Raising a lower bound with dressed operators: one C–C π bond and one C–C σ bond of crotonaldehyde with its C1–C2 bond stretched to 3.10 Å

Crotonaldehyde (C₄H₆O, SMILES C/C=C/C=O, with its heavy atoms numbered from the left), with its C1–C2 bond stretched from 1.48 to 3.10 Å. Bond lengths in Å: C2–C3 1.33. We keep 4 electrons in 4 localized RHF/6-31G orbitals, and freeze the other 34. Filled in the mean field: 1 = π(C2–C3), 2 = σ(C1–C2). Empty: 3 = σ*(C1–C2), 4 = π*(C2–C3).

Let a_p and b_p remove an up and a down electron from orbital p, and E_pq = a_p†a_q + b_p†b_q. Then H = Σ h_pq E_pq + ½ Σ (pq|rs) (E_pq E_rs − δ_qr E_ps) is defined by these rounded integrals, with h_pq = h_qp and (pq|rs) = (qp|rs) = (rs|pq). Any others are set to zero. That can drop small repulsion integrals, apart from their mean field, which we add to h. With that and the rounding, this H is only a model of the active space. Energies are in millihartree.
h11 = −1402, h22 = −1324, h33 = −1109, h44 = −1168, h14 = −116, h23 = 249
(11|11) = 437, (11|22) = 283, (11|33) = 255, (11|44) = 452, (22|22) = 417, (22|33) = 402, (22|44) = 325, (33|33) = 447, (33|44) = 290, (44|44) = 500
(12|12) = 12, (13|13) = 7, (14|14) = 133, (23|23) = 167, (24|24) = 21, (34|34) = 13
(11|14) = −19, (11|23) = −103, (22|14) = 75, (22|23) = −53, (33|14) = 62, (33|23) = 23, (44|14) = 16, (44|23) = −130
(12|13) = −8, (12|24) = 14, (12|34) = −11, (13|24) = −10, (13|34) = 8, (14|23) = −45, (24|34) = −15

E₀ is the lowest energy of this finite-basis H for 4 electrons with total spin 0. ⟨H⟩ is linear in the moments γ_pq = ⟨E_pq⟩ and Γ(pq|rs) = ⟨E_pq E_rs⟩ − δ_qr γ_ps, the spin-free one- and two-electron reduced density matrices (RDMs). As H is real, we can take the state to be real, with γ_pq = γ_qp and Γ(pq|rs) = Γ(rs|pq) = Γ(qp|sr). Minimizing ⟨H⟩ over all values of the moments that meet a chosen set of necessary conditions is a semidefinite program, and gives a lower bound (the variational 2-RDM method, or bootstrap).

Our operators are the excitations E_pq, the triplet excitations M_pq = √6 b_p†a_q, the singlet pairs S_pq = b_q a_p + b_p a_q, the triplet pairs T_pq = √6 a_q a_p, the hole pairs S† and T†, and c_p = √2 a_p and c†. The square roots only clear fractions. Averaging a state over all directions of its spin leaves γ and Γ unchanged, so we always do so, for trial states too. Then γ and Γ determine the averages of our operators' products. Normal ordering gives
⟨E_pq†E_rs⟩ = δ_pr γ_qs + Γ(qp|rs)
⟨M_pq†M_rs⟩ = 3δ_pr γ_qs − Γ(qp|rs) − 2Γ(qs|rp)
⟨S_pq†S_rs⟩ = Γ(pr|qs) + Γ(ps|qr)
For holes, add 2δ_pq w_rs + 2δ_rs w_pq − δ_ps w_rq − δ_rq w_ps to each Γ(pq|rs), where w = δ − γ.

The N-representability conditions that we impose are:
- Sum rules, two for the number of electrons and one for the total spin: Σ γ_pp = 4, Σ_r Γ(pq|rr) = 3γ_pq and Σ_r Γ(pr|rq) = 0.
- Box bounds: 0 ≤ γ_pp ≤ 2, 0 ≤ Γ(pp|qq) ≤ 4, and any other γ is within ±1 and Γ within ±2.
- ⟨A†A⟩ ≥ 0 for each single operator A above.
- The square O†O has ⟨O†O⟩ ≥ 0 for every real combination O of the operators in a chosen basis, so that their moment matrix ⟨A†B⟩ is positive semidefinite. It has a block for each type of operator, and the constant 1 counts as type E. Complete blocks give the P (S, T), Q (S†, T†) and G (E, M) conditions.

This H is small enough to diagonalize, so we do that first. To make a trial state, we take the main kets of the exact lowest state, and optimize and round their amplitudes. This trial state, which we don't normalize, gives an upper bound. In its kets, pq creates the singlet pair a_p†b_q† + a_q†b_p†, and pp creates a_p†b_p†.
ψ = 50|11 22⟩ − 21|11 33⟩ − 9|22 44⟩ + 4|11 23⟩ + 4|33 44⟩ − 3|12 34⟩ − |23 44⟩
Its energy is U ≈ −3589.751, and its correlation energy, counted from its first ket, is 100. The orbitals hold 1.92, 1.68, 0.32 and 0.08 electrons. By the gap we mean U minus the lower bound, and by a gain or loss a rise or fall of the lower bound. We also solve with complete blocks beforehand, and use that bound and E₀ to judge our progress and decide when to stop.

We start with these operators in the basis:
Complete blocks: S, T
The bound is then −3709.4.

The solver's cost grows with the size of the moment matrix, so here we add dressed operators: fixed combinations of up to 8 terms, each of which takes only one row. To find candidates, we take the matrix that each block would have if it were complete, as 1 − θ times its value at the minimizer plus θ times its value in ψ. We search it for small submatrices with a negative eigenvalue, and round the lowest eigenvectors of the most promising. There are three ways to use each: imposing only its own square, adding it to the basis as one operator, so that it can mix with the others in its block, and adding each of its terms separately. Each way includes the one before. At each step we try each candidate as one operator, and keep the one that gains most. Afterwards we compare the three ways for the winner and a random sample of the others. Choices are made before rounding, and ties or very near ties are broken arbitrarily. Gains, losses and computed bounds follow from the rounded gaps, so a very small gain or loss shows as zero. Moments, matrix entries, weights and other diagnostics are each rounded from unrounded values, so they can disagree in the last digits, or show as zero when small. Numbers are computed in floating point unless they are called proved. Proved bounds are rounded outwards, and the windows between them come from the printed numbers, as do percentages. By the minimizer we mean the optimal moments, taken near their analytic centre if they aren't unique.

The dual solution is a certificate: it writes ⟨H⟩ as the bound plus nonnegative terms, such as weighted squares. A term's slack is its value in ψ, so the slacks add up to the gap and show where the bound, or ψ, falls short. In a tight certificate, an operator's square can therefore have a large weight only if the operator nearly annihilates ψ. A certificate's split into squares isn't unique, so squares that we quote in different places can come from different splits. If a square averages to −v at the minimizer, forcing it up to zero should raise the bound by about kv²/2, where k is its stiffness. A new operator often gains more than that, since it allows other squares too. One extra solve gives the stiffness of every square: 1/k = gᵀ(∇²Φ)⁻¹g, where g is the gradient of that average with respect to the independent moments, and Φ = −μ Σ log det is the interior-point solver's barrier, summed over the blocks and scalar inequalities, at the central path's point with μ = gap/200.

Step 1. The gap is 119.6. We try 8 candidates, and show 5.
Slack in each block or other part of the certificate, leaving out any that rounds to zero: single operators 8, S 60, T 52.
The off-diagonal moments that lower the minimizer's energy most, relative to ψ, are Γ(11|23) = 0.68 (0.15 in ψ; coefficient −206 in ⟨H⟩, counting every term with this moment), Γ(14|23) = 0.87 (0.10 in ψ; coefficient −90 in ⟨H⟩), Γ(14|22) = −0.37 (0.01 in ψ; coefficient 150 in ⟨H⟩) and Γ(14|14) = −0.53 (−0.35 in ψ; coefficient 133 in ⟨H⟩).
The minimizer has Γ(12|42) = −0.28 (0.00 in ψ; coefficient 28 in ⟨H⟩). For A = M12 and B = M24,
⟨A†A⟩ = 3γ22 − 2Γ(11|22) − Γ(12|21) = 0
⟨A†B⟩ = −3Γ(12|42) = 0.84, ⟨B†B⟩ = 3γ44 − 2Γ(22|44) − Γ(24|42) = 0.33
So O = A − 0.8B has ⟨O†O⟩ = −1.1, against 0.19 in ψ.
θ | O | ⟨O†O⟩ | in ψ | k | kv²/2 | gain from its square | as one operator | as separate terms
0 | M12 − M21 | −10 | 1.0 | 0.55 | 28 | 8.8 | 8.8 | 9.0
0.7 | M12 − 0.8 M21 | −7.7 | 0.72 | 0.87 | 26 | 8.9 | 8.9 | 9.0
0 | M12 − 0.8 M24 | −1.1 | 0.19 | 15 | 9.1 | 7.1 | 7.1 | 8.6
0 | S11† + S22† | −6.1 | 0.72 | 1.3 | 24 | 8.3 | 8.3 | 8.4
0.7 | S11† + S22† + 0.2 S33† | −5.9 | 0.29 | 1.6 | 28 | 8.9 | 8.9 | 11.2
We keep S11† + S22† + 0.2 S33†. To see why S22† and S33† go together, note that S22†|11 33⟩ = S33†|11 22⟩. These kets have amplitudes −21 and 50 in ψ, so they cancel in S22† + 0.42 S33†. Its square averages to 0.0001 in ψ, against 0.59 for S22† alone.

Step 2. The gap is 110.7. We try 12 candidates, and show 5.
Terms with most slack, taking at most one from each block: the square of T34 − 0.73 T24 + 0.42 T12 − 0.42 T13 with weight 35 has 41; the square of S14 − 0.69 S44 − 0.4 S11 + 0.11 S23 + … with weight 91 has 26.
The minimizer has γ23 = 0.24 (0.08 in ψ; coefficient 498 in ⟨H⟩). For A = S22†, B = S23† and C = S33†,
⟨A†A⟩ = 4 − 4γ22 + 2Γ(22|22) = 0.42
⟨A†B⟩ = −2γ23 + 2Γ(22|23) = −0.29, ⟨B†B⟩ = 2 − γ22 − γ33 + Γ(22|33) + Γ(23|32) = 0
⟨A†C⟩ = 2Γ(23|23) = −1.42, ⟨B†C⟩ = −2γ23 + 2Γ(23|33) = −0.55, ⟨C†C⟩ = 4 − 4γ33 + 2Γ(33|33) = 3.37
So O = A + B + 0.5C has ⟨O†O⟩ = −1.3, against 0.01 in ψ.
θ | O | ⟨O†O⟩ | in ψ | k | kv²/2 | gain from its square | as one operator | as separate terms
0 | E14 − E23 − 0.7 E32 + 0.6 E41 + 0.2 E22 | −2.3 | 0.42 | 9.2 | 24 | 30.3 | 30.3 | 36.3
0 | E23 + 0.4 E32 − 0.4 E41 | −0.43 | 0.28 | 140 | 13 | 9.1 | 9.1 | 12.0
0 | M12 + 0.8 M13 − 0.6 M24 + 0.5 M21 + 0.1 M43 | −1.4 | 0.44 | 2.5 | 2.5 | 3.2 | 3.2 | 9.9
0.7 | M23 + 0.9 M14 − 0.8 M22 + 0.7 M11 + 0.7 M33 − 0.5 M32 − 0.1 M41 | −2.3 | 0.11 | 1.2 | 3.2 | 2.6 | 2.6 | 8.8
0 | S22† + S23† + 0.5 S33† | −1.3 | 0.01 | 2.3 | 1.9 | 1.2 | 1.5 | 6.9
We keep E14 − E23 − 0.7 E32 + 0.6 E41 + 0.2 E22. Note that E23|11 33⟩ = E32|11 22⟩. These kets have amplitudes −21 and 50 in ψ, so they cancel in E23 + 0.42 E32. Its square averages to 0.033 in ψ, against 0.32 for E23 alone.

Step 3. The gap is 80.4. We try 14 candidates, and show 5.
Terms with most slack: the square of S24 − 0.81 S13 + 0.74 S12 − 0.22 S34 with weight 30 has 26; the square of T34 − 0.79 T24 + 0.3 T12 − 0.22 T13 with weight 14 has 9.
The minimizer has γ14 = −0.19 (0.01 in ψ; coefficient −232 in ⟨H⟩) and Γ(11|11) = 1.53 (1.91 in ψ). For A = S11†, B = S14† and C = S44†,
⟨A†A⟩ = 4 − 4γ11 + 2Γ(11|11) = 0
⟨A†B⟩ = −2γ14 + 2Γ(11|14) = 0.79, ⟨B†B⟩ = 2 − γ11 − γ44 + Γ(11|44) + Γ(14|41) = 0.06
⟨A†C⟩ = 2Γ(14|14) = −0.91, ⟨B†C⟩ = −2γ14 + 2Γ(14|44) = 0.27, ⟨C†C⟩ = 4 − 4γ44 + 2Γ(44|44) = 3.36
So O = A − 0.9B + 0.3C has ⟨O†O⟩ = −1.8, against 0.06 in ψ.
θ | O | ⟨O†O⟩ | in ψ | k | kv²/2 | gain from its square | as one operator | as separate terms
0.7 | E14 − 0.9 E11 + 0.9 E22 + 0.7 E33 + 0.4 E23 − 0.4 E44 + 0.3 E41 | −2.6 | 0.12 | 14 | 47 | 32.9 | 43.4 | 68.0
0 | M21 − M24 | −1.8 | 0.89 | 7.9 | 13 | 5.7 | 5.7 | 6.3
0.7 | M14 + 0.7 M11 − 0.6 M22 + 0.6 M23 − 0.2 M32 − 0.1 M41 | −2.0 | 0.08 | 7.5 | 15 | 12.0 | 12.0 | 28.9
0 | S11† − 0.9 S14† + 0.3 S44† | −1.8 | 0.06 | 37 | 60 | 26.5 | 27.6 | 34.7
0.7 | S11† − 0.9 S14† + 0.2 S44† | −1.7 | <0.01 | 46 | 66 | 29.6 | 30.0 | 34.7
We keep E14 − 0.9 E11 + 0.9 E22 + 0.7 E33 + 0.4 E23 − 0.4 E44 + 0.3 E41. The sum E11 + E44 counts the electrons in π(C2–C3) and π*(C2–C3) together, and that number fluctuates much less than its parts: its variance is 0 in ψ, against 0.13 for E44 alone.

Step 4. The gap is 37.0. We try 15 candidates, and show 5.
Slack by part: single operators 2.5, E 16.7, S 11.8, S† 0.5, T 5.5.
Terms with most slack: the square of E14 − 0.77 E23 − 0.58 E32 + 0.55 E41 + … with weight 42 has 14; the square of S14 − 0.29 S44 − 0.18 S11 + 0.17 S23 + … with weight 94 has 7; the square of T34 − 0.93 T24 − 0.18 T13 + … with weight 19 has 5.
Off the diagonal, the energy is lowered most by γ14 = 0.11 (0.01 in ψ; coefficient −232 in ⟨H⟩), Γ(14|23) = 0.34 (0.10 in ψ; coefficient −90 in ⟨H⟩), Γ(14|33) = −0.12 (0.01 in ψ; coefficient 124 in ⟨H⟩) and Γ(23|44) = 0.06 (0.01 in ψ; coefficient −260 in ⟨H⟩).
The minimizer has Γ(11|14) = 0.201 (0.01 in ψ; coefficient −38 in ⟨H⟩), γ11 = 1.906, γ14 = 0.106, γ44 = 0.09, Γ(11|11) = 1.90, Γ(11|44) = 0.02 and Γ(14|41) = 0.02. For O = S14† − 0.7 S11†,
⟨O†O⟩ = [2 − γ11 − γ44 + Γ(11|44) + Γ(14|41)] + 0.49[4 − 4γ11 + 2Γ(11|11)] − 1.4[2Γ(11|14) − 2γ14] = 0.044 + 0.086 − 0.266 = −0.136, against 0.063 in ψ.
θ | O | ⟨O†O⟩ | in ψ | k | kv²/2 | gain from its square | as one operator | as separate terms
0.7 | E14 − 0.8 E23 − 0.4 E32 + 0.2 E41 + 0.2 E44 | −0.24 | 0.023 | 270 | 7.8 | 7.5 | 14.3 | 22.4
0 | M14 − M22 + 0.8 M11 + 0.6 M23 − 0.2 M32 | −1.2 | 0.27 | 1.9 | 1.4 | 1.3 | 1.3 | 2.7
0.7 | M14 − 0.8 M22 − 0.2 M41 | −0.49 | 0.026 | 27 | 3.2 | 2.5 | 2.5 | 3.3
0 | S11† − 0.8 S23† − 0.4 S14† + 0.2 S44† | −0.46 | 0.019 | 18 | 1.9 | 1.5 | 1.9 | 10.0
0 | S14† − 0.7 S11† | −0.14 | 0.063 | 320 | 3.1 | 3.1 | 4.3 | 5.7
We keep E14 − 0.8 E23 − 0.4 E32 + 0.2 E41 + 0.2 E44. Note that E14|22 44⟩ = E41|11 22⟩. These kets have amplitudes −9 and 50 in ψ, so they cancel in E14 + 0.18 E41. Its square averages to 0.0061 in ψ, against 0.069 for E14 alone.

Step 5. The gap is 22.65. We try 14 candidates, and show 5.
Slack by part: single operators 2.7, E 5.2, S 10.4, S† 0.4, T 4.0.
Terms with most slack: the square of S44 − 0.65 S23 − 0.39 S14 + 0.32 S11 + … with weight 49 has 4.1; the square of E11 − 0.93 E23 − 0.88 E22 − 0.78 E33 + … with weight 29 has 3.1; the square of T24 − 0.94 T34 − 0.16 T13 + 0.08 T12 with weight 14 has 2.4.
The minimizer has Γ(12|24) = −0.27 (−0.02 in ψ; coefficient 28 in ⟨H⟩), γ11 = 1.83, γ14 = 0.03, γ22 = 1.73, γ44 = 0.12, Γ(12|12) = −0.10, Γ(12|21) = −1.58, Γ(12|42) = −0.09 and Γ(24|42) = −0.10. For O = E24 + 0.7 E21 + 0.5 E12,
⟨O†O⟩ = [γ44 + Γ(24|42)] + 0.49[γ11 + Γ(12|21)] + 0.25[γ22 + Γ(12|21)] + 1.4[γ14 + Γ(12|24)] + Γ(12|42) + 0.7Γ(12|12) = 0.02 + 0.12 + 0.04 − 0.34 − 0.09 − 0.07 = −0.32, against 0.17 in ψ.
θ | O | ⟨O†O⟩ | in ψ | k | kv²/2 | gain from its square | as one operator | as separate terms
0.7 | E23 + 0.4 E14 + 0.4 E32 + 0.2 E33 − 0.2 E44 − 0.1 E11 | −0.24 | 0.009 | 110 | 3.2 | 5.21 | 6.56 | 10.26
0.7 | E23 + 0.4 E32 + 0.3 E14 − 0.1 E22 | −0.16 | 0.009 | 130 | 1.7 | 2.61 | 4.05 | 8.02
0 | E24 + 0.7 E21 + 0.5 E12 | −0.32 | 0.17 | 57 | 2.9 | 1.83 | 1.83 | 2.58
0 | M22 − 0.7 M14 − 0.6 M33 − 0.4 M23 + 0.3 M32 | −0.91 | 0.12 | 8.3 | 3.4 | 3.00 | 3.00 | 5.41
0.7 | S22† + 0.6 S11† + 0.4 S33† + 0.1 S44† | −0.35 | 0.002 | 36 | 2.2 | 0.86 | 1.14 | 1.95
We keep E23 + 0.4 E14 + 0.4 E32 + 0.2 E33 − 0.2 E44 − 0.1 E11. The sum E11 + E44 counts the electrons in π(C2–C3) and π*(C2–C3) together, and that number fluctuates much less than its parts: its variance is 0 in ψ, against 0.13 for E11 alone.

Step 6. The gap is 16.09. We try 15 candidates, and show 5.
Terms with most slack: the square of S44 − 0.77 S23 + 0.3 S11 + 0.24 S14 + … with weight 40 has 3.9; the square of E14 − 0.47 E11 + 0.45 E22 + 0.38 E33 + … with weight 100 has 2.6; the square of T34 − 0.9 T24 − 0.08 T12 + 0.07 T13 with weight 5.3 has 0.9.
The minimizer has Γ(12|13) = 0.16 (0.00 in ψ; coefficient −16 in ⟨H⟩). For A = S11†, B = S23†, C = S22† and D = S44†,
⟨A†A⟩ = 4 − 4γ11 + 2Γ(11|11) = 0.14
⟨A†B⟩ = 2Γ(12|13) = 0.31, ⟨B†B⟩ = 2 − γ22 − γ33 + Γ(22|33) + Γ(23|32) = 0.09
⟨A†C⟩ = 2Γ(12|12) = −0.05, ⟨B†C⟩ = −2γ23 + 2Γ(22|23) = 0.16, ⟨C†C⟩ = 4 − 4γ22 + 2Γ(22|22) = 0.49
⟨A†D⟩ = 2Γ(14|14) = −0.91, ⟨B†D⟩ = 2Γ(24|34) = −0.10, ⟨C†D⟩ = 2Γ(24|24) = −0.13, ⟨D†D⟩ = 4 − 4γ44 + 2Γ(44|44) = 3.77
So O = A − 0.8B + 0.3C + 0.2D has ⟨O†O⟩ = −0.56, against 0.018 in ψ.
θ | O | ⟨O†O⟩ | in ψ | k | kv²/2 | gain from its square | as one operator | as separate terms
0 | E13 − 0.8 E12 − 0.8 E24 − 0.5 E21 + 0.2 E31 − 0.2 E42 | −0.55 | 0.21 | 18 | 2.7 | 2.32 | 2.32 | 2.66
0.7 | E13 − 0.8 E24 − 0.6 E12 − 0.2 E21 + 0.1 E31 − 0.1 E42 | −0.35 | 0.056 | 62 | 3.8 | 2.54 | 2.54 | 2.66
0 | M12 − 0.8 M24 − 0.2 M34 | −0.40 | 0.19 | 7.4 | 0.59 | 0.52 | 0.52 | 0.62
0 | S11† − 0.8 S23† + 0.3 S22† + 0.2 S44† | −0.56 | 0.018 | 22 | 3.4 | 1.88 | 1.96 | 5.00
0.7 | S11† − 0.7 S23† + 0.5 S22† + 0.2 S33† + 0.2 S44† | −0.61 | 0.011 | 18 | 3.3 | 1.82 | 1.85 | 5.00
We keep E13 − 0.8 E24 − 0.6 E12 − 0.2 E21 + 0.1 E31 − 0.1 E42. Note that E13|12 34⟩ = −E42|11 22⟩. These kets have amplitudes −3 and 50 in ψ, so they cancel in E13 − 0.06 E42. Its square averages to 0.010 in ψ, against 0.017 for E13 alone.

Step 7. The gap is 13.55. We try 12 candidates, and show 6.
The minimizer has Γ(11|11) = 1.864 (1.91 in ψ), Γ(14|14) = −0.442 (−0.35 in ψ; coefficient 133 in ⟨H⟩), γ11 = 1.894, γ44 = 0.11 and Γ(44|44) = 0.11. For O = S11† + 0.2 S44†,
⟨O†O⟩ = [4 − 4γ11 + 2Γ(11|11)] + 0.04[4 − 4γ44 + 2Γ(44|44)] + 0.8Γ(14|14) = 0.152 + 0.151 − 0.354 = −0.051, against 0.0014 in ψ.
θ | O | ⟨O†O⟩ | in ψ | k | kv²/2 | gain from its square | as one operator | as separate terms
0 | E34 − 0.5 E21 − 0.1 E31 | −0.087 | 0.045 | 210 | 0.79 | 0.55 | 0.55 | 0.59
0 | E34 − 0.5 E21 | −0.071 | 0.039 | 200 | 0.50 | 0.38 | 0.42 | 0.43
0.7 | M14 + 0.4 M33 − 0.3 M11 − 0.2 M22 − 0.2 M41 + 0.1 M44 | −0.065 | 0.0086 | 88 | 0.19 | 0.22 | 0.22 | 0.64
0.7 | M14 + 0.6 M33 − 0.2 M41 | −0.069 | 0.017 | 65 | 0.15 | 0.15 | 0.15 | 0.22
0 | S11† + 0.2 S44† | −0.051 | 0.0014 | 530 | 0.69 | 0.49 | 0.77 | 0.93
0 | S22† + 0.5 S11† + 0.4 S33† | −0.18 | 0.033 | 48 | 0.78 | 0.39 | 0.52 | 0.93
We keep S11† + 0.2 S44†. Note that S11†|22 44⟩ = S44†|11 22⟩. These kets have amplitudes −9 and 50 in ψ, so they cancel in S11† + 0.18 S44†. Its square averages to 0.0003 in ψ, against 0.13 for S11† alone.

Step 8. The gap is 12.78. We try 12 candidates, and show 5.
Slack by part: single operators 1.9, E 4.0, S 5.7, T 1.2.
The minimizer has Γ(13|24) = 0.22 (0.10 in ψ; coefficient −20 in ⟨H⟩) and Γ(14|14) = −0.45 (−0.35 in ψ; coefficient 133 in ⟨H⟩). For A = M23, B = M14, C = M32 and D = M41,
⟨A†A⟩ = 3γ33 − 2Γ(22|33) − Γ(23|32) = 0.84
⟨A†B⟩ = −2Γ(12|34) − Γ(14|32) = −0.21, ⟨B†B⟩ = 3γ44 − 2Γ(11|44) − Γ(14|41) = 0.32
⟨A†C⟩ = −3Γ(23|23) = 2.10, ⟨B†C⟩ = −2Γ(13|24) − Γ(14|23) = −0.52, ⟨C†C⟩ = 3γ22 − 2Γ(22|33) − Γ(23|32) = 4.95
⟨A†D⟩ = −2Γ(13|24) − Γ(14|23) = −0.52, ⟨B†D⟩ = −3Γ(14|14) = 1.35, ⟨C†D⟩ = −2Γ(12|34) − Γ(14|32) = −0.21, ⟨D†D⟩ = 3γ11 − 2Γ(11|44) − Γ(14|41) = 5.66
So O = A − 0.9B − 0.5C + 0.3D has ⟨O†O⟩ = −0.32, against 0.071 in ψ.
θ | O | ⟨O†O⟩ | in ψ | k | kv²/2 | gain from its square | as one operator | as separate terms
0.7 | E34 + 0.6 E12 − 0.4 E21 + 0.3 E13 − 0.3 E43 − 0.05 E31 | −0.13 | 0.048 | 72 | 0.61 | 0.66 | 0.76 | 1.17
0 | M23 − 0.9 M14 − 0.5 M32 + 0.3 M41 | −0.32 | 0.071 | 2.8 | 0.14 | 0.19 | 0.19 | 1.08
0 | M33 − 0.1 M32 | −0.061 | 0.037 | 240 | 0.45 | 0.58 | 0.58 | 0.63
0.7 | S11† − 0.7 S23† + 0.2 S44† | −0.20 | 0.015 | 13 | 0.26 | 0.34 | 0.45 | 0.67
0 | S11† − 0.9 S23† + 0.3 S22† + 0.2 S44† | −0.30 | 0.016 | 10 | 0.45 | 0.48 | 0.50 | 1.69
We keep E34 + 0.6 E12 − 0.4 E21 + 0.3 E13 − 0.3 E43 − 0.05 E31. Since E13 puts an electron into the nearly full π(C2–C3), it nearly annihilates ψ, and its square averages to only 0.017 there.

Step 9. The gap is 12.02. We try 10 candidates, and show 6.
Terms with most slack: the square of E14 − 0.35 E11 + 0.35 E22 − 0.31 E23 + … with weight 103 has 2.3; the square of S44 − 0.62 S14 − 0.48 S23 + 0.27 S11 + … with weight 49 has 1.9.
The minimizer has Γ(11|33) = 0.46 (0.60 in ψ) and Γ(33|33) = 0.308 (0.294 in ψ). For A = M33, B = M11 and C = M32,
⟨A†A⟩ = 3γ33 − 3Γ(33|33) = 0.04
⟨A†B⟩ = −Γ(11|33) − 2Γ(13|31) = 0.04, ⟨B†B⟩ = 3γ11 − 3Γ(11|11) = 0.01
⟨A†C⟩ = 3γ23 − 3Γ(23|33) = 0.72, ⟨B†C⟩ = −Γ(11|23) − 2Γ(12|31) = −0.02, ⟨C†C⟩ = 3γ22 − 2Γ(22|33) − Γ(23|32) = 4.94
So O = A − 0.5B − 0.1C has ⟨O†O⟩ = −0.094, against 0.046 in ψ.
θ | O | ⟨O†O⟩ | in ψ | k | kv²/2 | gain from its square | as one operator | as separate terms
0 | E12 + 0.8 E24 − 0.6 E13 + 0.3 E21 + 0.2 E42 − 0.2 E43 − 0.1 E31 | −0.050 | 0.11 | 120 | 0.15 | 0.13 | 0.25 | 0.72
0.7 | E23 − 0.8 E14 + 0.46 E32 − 0.2 E41 − 0.1 E22 + 0.1 E33 | −0.038 | 0.0055 | 700 | 0.51 | 0.66 | 1.40 | 3.51
0 | M14 − M23 + 0.5 M32 − 0.3 M41 | −0.69 | 0.051 | 3.9 | 0.93 | 0.86 | 0.86 | 1.64
0 | M23 − 0.4 M32 + 0.1 M41 | −0.11 | 0.031 | 220 | 1.3 | 1.25 | 1.25 | 1.43
0 | M33 − 0.5 M11 − 0.1 M32 | −0.094 | 0.046 | 110 | 0.49 | 0.72 | 0.72 | 0.85
0 | S22† + 0.4 S33† | −0.060 | 0.0015 | 160 | 0.29 | 0.49 | 0.92 | 0.92
We keep E23 − 0.8 E14 + 0.46 E32 − 0.2 E41 − 0.1 E22 + 0.1 E33. Since E14 puts an electron into the nearly full π(C2–C3), it nearly annihilates ψ, and its square averages to only 0.069 there.

Step 10. The gap is 10.62. We try 12 candidates, and show 5.
The minimizer has Γ(12|24) = −0.24 (−0.02 in ψ; coefficient 28 in ⟨H⟩), γ23 = 0.141 (0.08 in ψ; coefficient 498 in ⟨H⟩), Γ(13|24) = 0.31 (0.10 in ψ; coefficient −20 in ⟨H⟩), γ22 = 1.64, γ33 = 0.36, Γ(12|21) = −1.58, Γ(12|31) = −0.095, Γ(13|31) = −0.27 and Γ(24|42) = −0.02. For O = E12 − E13 + 0.3 E42,
⟨O†O⟩ = [γ22 + Γ(12|21)] + [γ33 + Γ(13|31)] + 0.09[γ22 + Γ(24|42)] − 2[γ23 + Γ(12|31)] + 0.6Γ(12|24) − 0.6Γ(13|24) = 0.060 + 0.090 + 0.146 − 0.092 − 0.144 − 0.186 = −0.126, against 0.16 in ψ.
θ | O | ⟨O†O⟩ | in ψ | k | kv²/2 | gain from its square | as one operator | as separate terms
0 | E12 − E13 + 0.3 E42 | −0.13 | 0.16 | 41 | 0.35 | 0.16 | 0.38 | 0.84
0.7 | E11 − E22 − E33 + E44 | −0.10 | 0 | 89 | 0.45 | 0.31 | 0.83 | 2.11
0 | M14 + M33 − 0.2 M41 | −0.32 | 0.041 | 16 | 0.82 | 0.29 | 0.29 | 0.30
0.7 | M14 − 0.9 M23 + 0.5 M33 + 0.4 M32 − 0.2 M41 | −0.56 | 0.019 | 5.3 | 0.83 | 0.61 | 0.61 | 1.05
0 | S22† + 0.7 S11† + 0.7 S23† + 0.5 S33† + 0.2 S44† | −0.25 | 0.025 | 21 | 0.66 | 0.40 | 0.83 | 1.19
We keep E11 − E22 − E33 + E44. The sum E22 + E33 counts the electrons in σ(C1–C2) and σ*(C1–C2) together, and that number fluctuates much less than its parts: its variance is 0 in ψ, against 0.51 for E33 alone.

Step 11. The gap is 9.79. We try 10 candidates, and show 4.
The minimizer has Γ(13|24) = 0.27 (0.10 in ψ; coefficient −20 in ⟨H⟩) and Γ(14|14) = −0.47 (−0.35 in ψ; coefficient 133 in ⟨H⟩). For A = M14, B = M23, C = M32 and D = M41,
⟨A†A⟩ = 3γ44 − 2Γ(11|44) − Γ(14|41) = 0.35
⟨A†B⟩ = −2Γ(12|34) − Γ(14|32) = −0.16, ⟨B†B⟩ = 3γ33 − 2Γ(22|33) − Γ(23|32) = 0.79
⟨A†C⟩ = −2Γ(13|24) − Γ(14|23) = −0.70, ⟨B†C⟩ = −3Γ(23|23) = 2.03, ⟨C†C⟩ = 3γ22 − 2Γ(22|33) − Γ(23|32) = 5.12
⟨A†D⟩ = −3Γ(14|14) = 1.41, ⟨B†D⟩ = −2Γ(13|24) − Γ(14|23) = −0.70, ⟨C†D⟩ = −2Γ(12|34) − Γ(14|32) = −0.16, ⟨D†D⟩ = 3γ11 − 2Γ(11|44) − Γ(14|41) = 5.61
So O = A − 0.9B + 0.5C − 0.3D has ⟨O†O⟩ = −0.64, against 0.074 in ψ.
θ | O | ⟨O†O⟩ | in ψ | k | kv²/2 | gain from its square | as one operator | as separate terms
0 | M23 − 0.4 M32 + 0.1 M41 | −0.084 | 0.031 | 370 | 1.3 | 1.03 | 1.03 | 1.17
0 | M14 − 0.9 M23 + 0.5 M32 − 0.3 M41 | −0.64 | 0.074 | 4.7 | 1.0 | 0.76 | 0.76 | 1.70
0 | S22† + 0.8 S14† + 0.4 S33† | −0.11 | 0.005 | 59 | 0.36 | 0.52 | 0.89 | 1.07
0.7 | S11† + 0.9 S22† − 0.6 S23† + 0.3 S33† + 0.2 S44† | −0.22 | 0.007 | 24 | 0.58 | 0.53 | 0.82 | 0.88
We keep M23 − 0.4 M32 + 0.1 M41.

Step 12. The gap is 8.76. We try 15 candidates, and show 6.
Terms with most slack: the square of S14 − 0.86 S44 − 0.27 S11 + 0.13 S23 + … with weight 31 has 1.6; the square of E14 + 0.25 E22 − 0.25 E11 + 0.22 E41 + … with weight 157 has 1.3.
The minimizer has Γ(12|24) = −0.11 (−0.02 in ψ; coefficient 28 in ⟨H⟩) and Γ(24|42) = −0.11 (−0.06 in ψ; coefficient 21 in ⟨H⟩). For A = M22, B = M44, C = M14 and D = M41,
⟨A†A⟩ = 3γ22 − 3Γ(22|22) = 0.01
⟨A†B⟩ = −Γ(22|44) − 2Γ(24|42) = 0.073, ⟨B†B⟩ = 3γ44 − 3Γ(44|44) = 0.02
⟨A†C⟩ = −2Γ(12|24) − Γ(14|22) = 0.09, ⟨B†C⟩ = −3Γ(14|44) = 0.07, ⟨C†C⟩ = 3γ44 − 2Γ(11|44) − Γ(14|41) = 0.33
⟨A†D⟩ = −2Γ(12|24) − Γ(14|22) = 0.09, ⟨B†D⟩ = 3γ14 − 3Γ(14|44) = 0.33, ⟨C†D⟩ = −3Γ(14|14) = 1.36, ⟨D†D⟩ = 3γ11 − 2Γ(11|44) − Γ(14|41) = 5.62
So O = A − 0.8B − 0.7C + 0.2D has ⟨O†O⟩ = −0.21, against 0.10 in ψ.
θ | O | ⟨O†O⟩ | in ψ | k | kv²/2 | gain from its square | as one operator | as separate terms
0 | E12 + E24 − 0.5 E34 − 0.5 E43 + 0.4 E21 + 0.1 E42 | −0.16 | 0.079 | 31 | 0.40 | 0.47 | 0.79 | 1.44
0.7 | E24 + 0.6 E12 + 0.4 E13 − 0.3 E43 − 0.1 E31 | −0.080 | 0.028 | 200 | 0.64 | 0.67 | 0.95 | 1.26
0.7 | M22 − 0.9 M44 − 0.8 M33 + 0.7 M11 + 0.1 M32 | −0.28 | 0.015 | 21 | 0.82 | 0.78 | 0.79 | 1.34
0.7 | M44 + 0.9 M33 − 0.6 M22 − 0.1 M32 | −0.17 | 0.016 | 64 | 0.92 | 0.88 | 0.90 | 1.34
0 | M22 − 0.8 M44 − 0.7 M14 + 0.2 M41 | −0.21 | 0.10 | 31 | 0.68 | 0.59 | 0.61 | 1.30
0.7 | S22† + 0.8 S14† + 0.7 S11† + 0.4 S33† + 0.2 S44† | −0.19 | 0.025 | 30 | 0.54 | 0.61 | 0.68 | 0.87
We keep E24 + 0.6 E12 + 0.4 E13 − 0.3 E43 − 0.1 E31.

Step 13. The gap is 7.81. We try 12 candidates, and show 5.
θ | O | ⟨O†O⟩ | in ψ | k | kv²/2 | gain from its square | as one operator | as separate terms
0 | E24 − 0.1 E31 | −0.017 | 0.012 | 600 | 0.09 | 0.07 | 0.18 | 0.23
0 | M22 − M44 − 0.6 M33 + 0.5 M11 + 0.3 M14 + 0.2 M32 | −0.28 | 0.044 | 12 | 0.47 | 0.48 | 0.48 | 1.19
0.7 | M44 + 0.8 M33 − 0.5 M22 − 0.1 M32 | −0.13 | 0.011 | 57 | 0.48 | 0.42 | 0.59 | 0.89
0.7 | S11† + 0.8 S22† − 0.5 S14† + 0.36 S33† + 0.2 S44† | −0.090 | 0.0040 | 41 | 0.17 | 0.17 | 0.17 | 0.46
0.7 | S11† + 0.8 S22† + 0.34 S33† + 0.2 S44† | −0.066 | 0.0015 | 46 | 0.10 | 0.10 | 0.15 | 0.31
We keep M44 + 0.8 M33 − 0.5 M22 − 0.1 M32.

Step 14. The gap is 7.22. We try 11 candidates, and show 6.
θ | O | ⟨O†O⟩ | in ψ | k | kv²/2 | gain from its square | as one operator | as separate terms
0 | M14 − 0.8 M22 − 0.2 M41 | −0.11 | 0.026 | 31 | 0.19 | 0.17 | 0.57 | 1.11
0 | M14 − 0.8 M23 + 0.4 M32 − 0.3 M41 | −0.18 | 0.052 | 10 | 0.16 | 0.22 | 0.64 | 1.02
0.7 | M14 − 0.7 M23 + 0.4 M32 − 0.23 M41 | −0.16 | 0.023 | 12 | 0.15 | 0.20 | 0.22 | 1.02
0 | M11 + 0.3 M14 | −0.023 | 0.050 | 450 | 0.12 | 0.13 | 0.28 | 0.41
0 | M14 − 0.24 M41 | −0.015 | 0.038 | 1200 | 0.14 | 0.12 | 0.26 | 0.47
0.7 | S11† − 0.9 S23† + 0.2 S22† + 0.2 S44† | −0.13 | 0.007 | 19 | 0.16 | 0.18 | 0.20 | 0.63
We keep M14 − 0.8 M23 + 0.4 M32 − 0.3 M41.

Step 15. The gap is 6.58. We try 10 candidates, and show 6.
Slack by part: single operators 0.6, E 2.7, M 0.7, S 2.0, S† 0.2, T 0.4.
θ | O | ⟨O†O⟩ | in ψ | k | kv²/2 | gain from its square | as one operator | as separate terms
0 | E12 + 0.9 E24 − 0.4 E43 − 0.1 E31 + 0.1 E42 | −0.018 | 0.052 | 1400 | 0.23 | 0.19 | 0.22 | 0.30
0 | M11 − M23 − 0.8 M33 + 0.5 M32 − 0.5 M44 | −0.12 | 0.061 | 33 | 0.24 | 0.33 | 0.38 | 0.66
0 | M33 − 0.7 M11 − 0.1 M32 | −0.051 | 0.054 | 53 | 0.07 | 0.15 | 0.16 | 0.31
0.7 | M11 + 0.8 M22 − 0.44 M23 + 0.25 M32 | −0.038 | 0.0060 | 240 | 0.17 | 0.23 | 0.42 | 0.66
0 | S22† + 0.8 S14† + 0.4 S33† | −0.10 | 0.005 | 65 | 0.33 | 0.41 | 1.11 | 1.23
0 | S11† + 0.8 S22† − 0.7 S23† + 0.3 S33† + 0.2 S44† | −0.24 | 0.006 | 26 | 0.75 | 0.51 | 0.58 | 1.02
We keep S22† + 0.8 S14† + 0.4 S33†.

With 15 dressed operators, the bound is −3595.22 and the gap is 5.47. We stop here, because little is left to gain in this way. The operators' squares alone would leave a gap of 18.45, and their separate terms (28 operators) would leave 4.64.
For comparison, a greedy search with up to 15 plain operators, which also adds many operators at once and prunes them, picks these, with the gap after each: the constant, E14, E22, E23, E32, E33 and E41 → 21.11; E11 → 18.06; M12 and M21 → 12.56; M24 → 10.84; S11†, S23† and S44† → 9.52; S22† → 9.08.

Completing every block, which gives all of P, Q and G, would leave a gap of 4.57. Adding the T1 and T2 conditions as well, ⟨O†O + OO†⟩ ≥ 0 for every cubic O, would leave 1.155.

The sum-of-squares certificate for the conditions that we chose, rounded to rational numbers and verified in exact arithmetic, proves E₀ ≥ −3595.23. These are some of its main squares:
weight | operator | slack
107 | E14 − 0.71 E23 − 0.37 E32 + 0.25 E22 + … | 0.8
71 | E23 + 0.69 E33 − 0.63 E44 − 0.62 E11 + … | 0.4
43 | M14 − 0.22 M41 + 0.07 M32 + … | 0.6
29 | S33 + 0.64 S23 + 0.36 S22 + 0.2 S44 + … | 0.3
27 | S44 − 0.38 S23 + 0.22 S11 + 0.07 S22 | 0.3
27 | S34 − 0.29 S24 − 0.14 S12 + … | 0.3

With the trial state, we have proved −3595.23 ≤ E₀ ≤ −3589.75, a window of 5.48, or 5.5% of ψ's correlation energy. Our earlier diagonalization gave E₀ ≈ −3590.83, so the lower bound is off by 4.40 and the upper by 1.08.